Critical couplings of the tail 1/r³ with interior r² in two dimensions, from Birman–Schwinger traces

In the continuum in two dimensions, H = −∇² − g v(r) (ħ = 1, mass ½), with v(r) = r² for r < 1 and v(r) = 1/r³ beyond. Bound states with |m| = 1 appear at couplings g₁ < g₂ < …. Bound the first two from the sums Tₙ = Σⱼ gⱼ⁻ⁿ, then repeat for |m| = 2 and for |m| = 3.

Bounds are rounded outwards (lower ones down, upper ones up). Percentages come from the printed numbers.

At zero energy and r < 1 the radial function is r f, with f″ + 3f′/r = −g v f and f(0) = 1, and for r > 1 the decaying radial function is h/r, with h″ − h′/r = −g v h and h(∞) = 1. They match when the Jost function D(g) = f h + (f′h − f h′)/2, at r = 1, vanishes. In f = Σ(−g)ⁿfₙ and h = Σ(−g)ⁿhₙ, each order multiplies by v and then turns r^p into r^(p+2)/((p + 2)(p + 4)) inside, and r^(−p) into r^(2−p)/((p − 2)p) outside. With D = Σ(−g)ⁿdₙ:

f₁ = r⁴/24 and h₁ = 1/(3r), so at r = 1, f₁ = 1/24, f₁′ = 1/6, h₁′ = −1/3
d₁ = 1/8 + 1/2 = 5/8 = 0.625
f₂ = r⁸/1920 and h₂ = 1/(24r²), so at r = 1, f₂ = 1/1920, f₂′ = 1/240, h₂′ = −1/12
d₂ = 1/384 + 7/144 + 1/12 = 155/1152 ≈ 0.1345486
f₃ = r¹²/322560 and h₃ = 1/(360r³), so at r = 1, f₃ = 1/322560, f₃′ = 1/26880, h₃′ = −1/120
d₃ = 1/46080 + 11/11520 + 1/144 + 1/144 = 137/9216 ≈ 0.01486545
d₄ = 2077/2064384, d₅ ≈ 0.00004615842, d₆ = 13369/8719958016

Decimals are shown rounded, and later steps use unrounded values. D is the determinant Π(1 − g/gⱼ) of a positive kernel, so T₁ = d₁, T₂ = d₁T₁ − 2d₂, and so on by Newton's identities:

T₂ = 25/64 − 155/576 = 35/288 ≈ 0.1215278
T₃ = 175/2304 − 775/9216 + 137/3072 = 7/192 ≈ 0.03645833
T₄ = 35/1536 − 5425/331776 + 685/73728 − 2077/516096 = 3397/290304 ≈ 0.01170153
T₅ ≈ 0.003816574, T₆ ≈ 0.001250284

Positivity means Tₙ^(−1/n) < g₁ < Tₙ₋₁/Tₙ. By Bonferroni's inequalities, the first zero of D cut off at order n is a lower bound for odd n and an upper one for even n. A validated node count gives 3.047099 < g₁ < 3.047100, and brackets give each printed bound's relative error, from the middle of that interval.

n | Tₙ^(−1/n) | Tₙ₋₁/Tₙ | zero at order n
1 | 1.60 (47%) | none | 1.60 (47%)
2 | 2.86 (6.1%) | 5.15 (69%) | none
3 | 3.015 (1.1%) | 3.34 (9.6%) | 2.70 (11%)
4 | 3.0404 (0.22%) | 3.116 (2.3%) | 3.16 (3.7%)
5 | 3.0455 (0.052%) | 3.066 (0.62%) | 3.0380 (0.30%)
6 | 3.04671 (0.013%) | 3.0526 (0.18%) | 3.04783 (0.024%)

Four traces also define a 2×2 Ritz problem, (T₁ − gT₂)(T₃ − gT₄) = (T₂ − gT₃)², or g² − (241020/7763)g + 95760/1109 = 0. Its roots G₁ ≈ 3.0884 and G₂ ≈ 27.959 give g₁ ≤ 3.089, 1.6 times closer than T₃/T₄, and g₂ ≤ 28.0. Taking G₂⁻⁴ ≈ 1.64×10⁻⁶ out of T₄ raises that trace's bound from 3.04046 to g₁ ≥ 3.04056, which removes 1.5% of its error. Taking G₁⁻² ≈ 0.10484 out of T₂ gives g₂ ≥ 7.7, which is 24% below the node count's g₂ ≈ 10.115.

For |m| = 2, the divisors are (p + 2)(p + 6) and (p − 2)(p + 2), and D = f h + (f′h − f h′)/4:
f₁ = r⁴/32 and h₁ = 1/(5r), so at r = 1, f₁ = 1/32, f₁′ = 1/8, h₁′ = −1/5
d₁ = 1/16 + 1/4 = 5/16 = 0.3125
f₂ = r⁸/3072 and h₂ = 1/(60r²), so at r = 1, f₂ = 1/3072, f₂′ = 1/384, h₂′ = −1/30
d₂ = 1/1024 + 9/640 + 1/40 = 41/1024 ≈ 0.04003906
f₃ = r¹²/589824 and h₃ = 1/(1260r³), so at r = 1, f₃ = 1/589824, f₃′ = 1/49152, h₃′ = −1/420
d₃ = 1/147456 + 13/61440 + 1/768 + 1/720 = 143/49152 ≈ 0.002909342
d₄ = 36535/264241152
T₂ = 25/256 − 41/512 = 9/512 ≈ 0.01757813
T₃ = 45/8192 − 205/16384 + 143/16384 = 7/4096 ≈ 0.001708984
T₄ = 35/65536 − 369/524288 + 715/786432 − 36535/66060288 = 12311/66060288 ≈ 0.0001863601
Then g² − (953696/12015)g + 845824/1335 = 0, so 8.559 ≤ g₁ ≤ 9.01 and, from T₃, 14.3 ≤ g₂ ≤ 70.4.

For |m| = 3, the divisors are (p + 2)(p + 8) and (p − 2)(p + 4), and D = f h + (f′h − f h′)/6:
f₁ = r⁴/40 and h₁ = 1/(7r), so at r = 1, f₁ = 1/40, f₁′ = 1/10, h₁′ = −1/7
d₁ = 1/24 + 1/6 = 5/24 ≈ 0.2083333
f₂ = r⁸/4480 and h₂ = 1/(112r²), so at r = 1, f₂ = 1/4480, f₂′ = 1/560, h₂′ = −1/56
d₂ = 1/1920 + 11/1680 + 1/84 = 17/896 ≈ 0.01897321
f₃ = r¹²/967680 and h₃ = 1/(3024r³), so at r = 1, f₃ = 1/967680, f₃′ = 1/80640, h₃′ = −1/1008
d₃ = 1/322560 + 1/12544 + 1/2240 + 1/2016 = 463/451584 ≈ 0.001025280
d₄ = 1625/43352064
T₂ = 25/576 − 17/448 = 11/2016 ≈ 0.005456349
T₃ = 55/48384 − 85/21504 + 463/150528 = 11/42336 ≈ 0.0002598262
T₄ = 55/1016064 − 187/1806336 + 2315/10838016 − 1625/10838016 = 29/2032128 ≈ 0.00001427075
Then g² − (1652/11)g + 2352 = 0, so 16.27 ≤ g₁ ≤ 17.8 and, from T₃, 23.0 ≤ g₂ ≤ 132.5.

In these two cases node counts give g₁ ≈ 8.6420 and 16.596, and g₂ ≈ 20.017 and 32.495, so g₂/g₁ goes from 3.32 to 2.32 and 1.96. Bargmann's 1/T₁ now falls short of g₁ by 63% and 71%, and T₂^(−1/2) by 13% and 18%. These intervals don't order the second |m| = 1 level and the first |m| = 3 level, which the node count puts at g ≈ 10.115 and 16.596.